Saturation field of competing exchange on the Cairo pentagonal lattice with the diagonals of its pentagons, J = (1, −1, 0.4, 0.6, 0.4)

Spins 1/2 sit on the infinite Cairo pentagonal lattice with the diagonals of its pentagons. Its 2D cell has six sites (A1, A2, B1 to B4), and B3(0,1) is B3 shifted by (0,1) cells. Each cell's 30 bonds form five symmetry classes:
class 1, J₁ = 1: A1–B1, A1–B2, A1–B3(0,1), A1–B4(1,0), A2–B1(−1,0), A2–B2, A2–B3, A2–B4(0,−1) (making a connected net)
class 2, J₂ = −1: B1–B3, B2–B4 (making dimers)
class 3, J₃ = 0.4: A1–A2, A1–A2(1,0), A1–A2(0,1), A1–A2(1,1) (diagonals, making a connected net)
class 4, J₄ = 0.6: B1–B2, B1–B2(1,0), B1–B4(1,0), B1–B4(1,−1), B2–B3, B2–B3(0,1), B3–B4(0,−1), B3–B4(1,−1) (diagonals, making a connected net)
class 5, J₅ = 0.4: A1–B1(0,1), A1–B2(1,0), A1–B3, A1–B4, A2–B1, A2–B2(0,−1), A2–B3(−1,0), A2–B4 (diagonals, making a connected net)
H = Σ J Sᵢ·Sⱼ − h Σ Sᶻᵢ counts each bond once, with ħ = 1. Bound h*, the least h at which the fully polarized state is a ground state.

Bounds are rounded outwards (lower ones down, upper ones up), and a tiny safety margin can shift even round values. Gaps come from the printed bounds.

Let p₁, p₂, p₃, p₄, p₅ average the singlet projector Π = 1/4 − S·S by class, and n average ν = 1/2 − Sᶻ. A cell's energy exceeds the polarized state's by −8p₁ + 2p₂ − 1.6 p₃ − 4.8 p₄ − 3.2 p₅ + 6hn. Since 0 ≤ Πᵢⱼ ≤ νᵢ + νⱼ, and the antiferromagnetic couplings sum to 7.2 at A1 and 5.2 at B1, h* ≤ 7.2.

Give a magnon, or one flipped spin, the amplitudes u = 1, −1, 0, 0, 0, 0 on A1, A2, B1, B2, B3, B4 in every cell. A bond's Π is then (Δu)²/2, and by class Σ(Δu)² is 8 × 1² = 8, 0, 4 × 2² = 16, 0 and 8 × 1² = 8. So h* ≥ (8 + 0.4 × 16 + 0.4 × 8)/(2 × 2) = 22/5 = 4.4.

A search for compact bound states of two, three or four magnons found none that beats one magnon.

Spread the coefficients of −8p₁ + 2p₂ − 1.6 p₃ − 4.8 p₄ − 3.2 p₅ + 6hn over a cluster to make an operator W, perhaps with added terms whose weights cancel over equivalent places. If W ≥ 0, then summing its symmetry copies shows that no state lies below the polarized one, so h* ≤ h. Here is one of 12 clusters tried with tuned weights, the best trade-off of bound and simplicity in its size range:
I, B1 with four of its nine neighbours and two further sites: B1, A1, A2(1,0), B2(1,0), B4(1,0), B1(1,0), B1(0,1)
The table has the best h at which a search by Newton's method certified each, to 0.001, with the number of free weights in brackets.
cluster | sites | equal weights | tuned weights | added pair terms | added three-site terms | gap relative to 4.400 | seconds
I | 7 | 5.109 | 4.401 (5) | 4.401 (11) | 4.401 (15) | 0.023% | 0.9

At h = 4.41, number the sites of I from 1 to 7 and share out these weights evenly:
Π, class 1, total −8: −4.8 over 1–2, 1–3; −3.2 over 2–5, 3–4
Π, class 2, total 2: 2 over 4–5
Π, class 3, total −1.6: −1.6 over 2–3
Π, class 4, total −4.8: −4.4 over 1–4, 1–5; −0.4 over 4–6, 5–7
Π, class 5, total −3.2: −3.2 over 2–4, 3–5; 0 over 2–7, 3–6
ν, A sites, total 8.82: 8.82 over 2, 3
ν, B sites, total 17.64: 6.64 over 1; 9.1 over 4, 5; 1.9 over 6, 7
With 1 to 6 flipped spins, W's lowest levels are 0.010, 0.85, 1.7, 3.5, 8.0, 14, and no other sector of flipped spins goes below the least of them. Interval Cholesky factorization proves W ≥ 0.0099 outside the polarized state, where it vanishes, so h* ≤ 4.41. The table's 4.401 comes from a separate certificate at that h, with the weights tuned to seven decimals.

The best upper bound is the table's entry for I with tuned weights, whose certificate isn't printed. So 4.400 ≤ h* ≤ 4.401. The two sides are only 0.001 apart.